Which solvable potential comes closest to the soft-core Coulomb potential?

In the continuum in three dimensions, H = −½∇² + V(r) in atomic units, with V(r) = −1/√(r² + 1). With n radial nodes, bound the levels (n = 0, ℓ = 3), (n = 1, ℓ = 2), (n = 0, ℓ = 4) and (n = 3, ℓ = 0) by pointwise comparison with solvable potentials. Errors, in brackets, are relative to the binding energy.

Bounds are rounded outwards (lower ones down, upper ones up). Errors and the gap come from the printed numbers.

Let U be V plus the centrifugal term. If U − W ≥ c everywhere, min–max puts each level above c plus W's level, and U − W ≤ c puts it below. Each c is proved in interval arithmetic, for rounded parameters. Only some of the forms tried are listed. On each side the last is the best, leaving aside any that barely improves on a simpler one. Errors are measured from the middle of the node count's interval.

For n = 0, ℓ = 3, U = −1/√(r² + 1) + 6/r², and a validated node count gives −0.0310685 < E < −0.0310684.
- The Coulomb form, W = ½[s(s − 1)/r² − b/r], has the level ½[−b²/(2n + 2s)²]. With s = 4 and b = 1.99: W = 6/r² − 0.995/r and U − W ≥ −0.0001927, tightest at r ≈ 17. Adding ½[−(1.99/8)²] ≈ −0.0309383 gives E ≥ −0.031131 (0.20%).
- From below, the search found no gain from moving s away from 4 in the Coulomb form.
- The oscillator form, W = ½[s(s − 1)/r² + b²r²], has the level ½[b(4n + 2s + 1)]. With s = 4 and b = 0.0109: W = 6/r² + 0.000059405r² and U − W ≤ −0.07368, tightest at r ≈ 20. Adding ½[0.0109·9] ≈ 0.04905 gives E ≤ −0.0246 (21%).
- Kratzer, with s = 4.1 and b = 2.08: W = 6.355/r² − 1.04/r and U − W ≤ 0.001238, tightest at r ≈ 15. Adding ½[−(2.08/8.2)²] ≈ −0.032171 gives E ≤ −0.03093 (0.45%).
The gap is 0.65%. This is how far the two best curves lie from U:
r | 8 | 12 | 17 | 24 | 33
probability inside r | 2% | 15% | 47% | 84% | 98%
Coulomb, below | 0.000533 | 0.000064 | 9×10⁻⁸ | 0.000020 | 0.000055
Kratzer, above | 0.000820 | 0.000082 | 0.000012 | 0.000152 | 0.000338

For n = 1, ℓ = 2, U = −1/√(r² + 1) + 3/r², and a validated node count gives −0.030782 < E < −0.030781.
- Coulomb, with s = 3 and b = 1.99: W = 3/r² − 0.995/r and U − W ≥ −0.000193, tightest at r ≈ 17. Adding ½[−(1.99/8)²] ≈ −0.030938 gives E ≥ −0.03114 (1.2%).
- Oscillator, with s = 3 and b = 0.0061: W = 3/r² + 0.000018605r² and U − W ≤ −0.05005, tightest at r ≈ 30. Adding ½[0.0061·11] ≈ 0.03355 gives E ≤ −0.0165 (46%).
- Kratzer, with s = 3.13 and b = 2.07: W = 3.33345/r² − 1.035/r and U − W ≤ 0.001008, tightest at r ≈ 16. Adding ½[−(2.07/8.26)²] ≈ −0.031402 gives E ≤ −0.03039 (1.3%).

For n = 0, ℓ = 4, U = −1/√(r² + 1) + 10/r², and a validated node count gives −0.0199560 < E < −0.0199559.
- Coulomb, with s = 5 and b = 1.99: W = 10/r² − 0.995/r and U − W ≥ −0.0001927, tightest at r ≈ 17. Adding ½[−(1.99/10)²] ≈ −0.0198005 gives E ≥ −0.019994 (0.19%).
- Oscillator, with s = 5 and b = 0.00584: W = 10/r² + 0.0000170528r² and U − W ≤ −0.04862, tightest at r ≈ 31. Adding ½[0.00584·11] ≈ 0.03212 gives E ≤ −0.0165 (17%).
- Kratzer, with s = 5.07 and b = 2.04: W = 10.31745/r² − 1.02/r and U − W ≤ 0.0003327, tightest at r ≈ 29. Adding ½[−(2.04/10.14)²] ≈ −0.0202374 gives E ≤ −0.019904 (0.26%).

For n = 3, ℓ = 0, U = −1/√(r² + 1), and a validated node count gives −0.026887 < E < −0.026886.
- Coulomb, with s = 1 and b = 1.99: W = −0.995/r and U − W ≥ −0.0002, tightest at r ≈ 17. Adding ½[−(1.99/8)²] ≈ −0.03094 gives E ≥ −0.0312 (16%).
- Oscillator, with s = 1 and b = 0.00237: W = 0.00000280845r² and U − W ≤ −0.02666, tightest at r ≈ 56. Adding ½[0.00237·15] ≈ 0.01778 gives E ≤ −0.0088 (67%).
- Kratzer, with s = 1.44 and b = 2.04: W = 0.3168/r² − 1.02/r and U − W ≤ 0.000334, tightest at r ≈ 29. Adding ½[−(2.04/8.88)²] ≈ −0.026388 gives E ≤ −0.02605 (3.1%).

By these comparisons, the step from (n = 0, ℓ = 3) up to (n = 1, ℓ = 2) is between −0.00021 and 0.00075, which leaves their order open.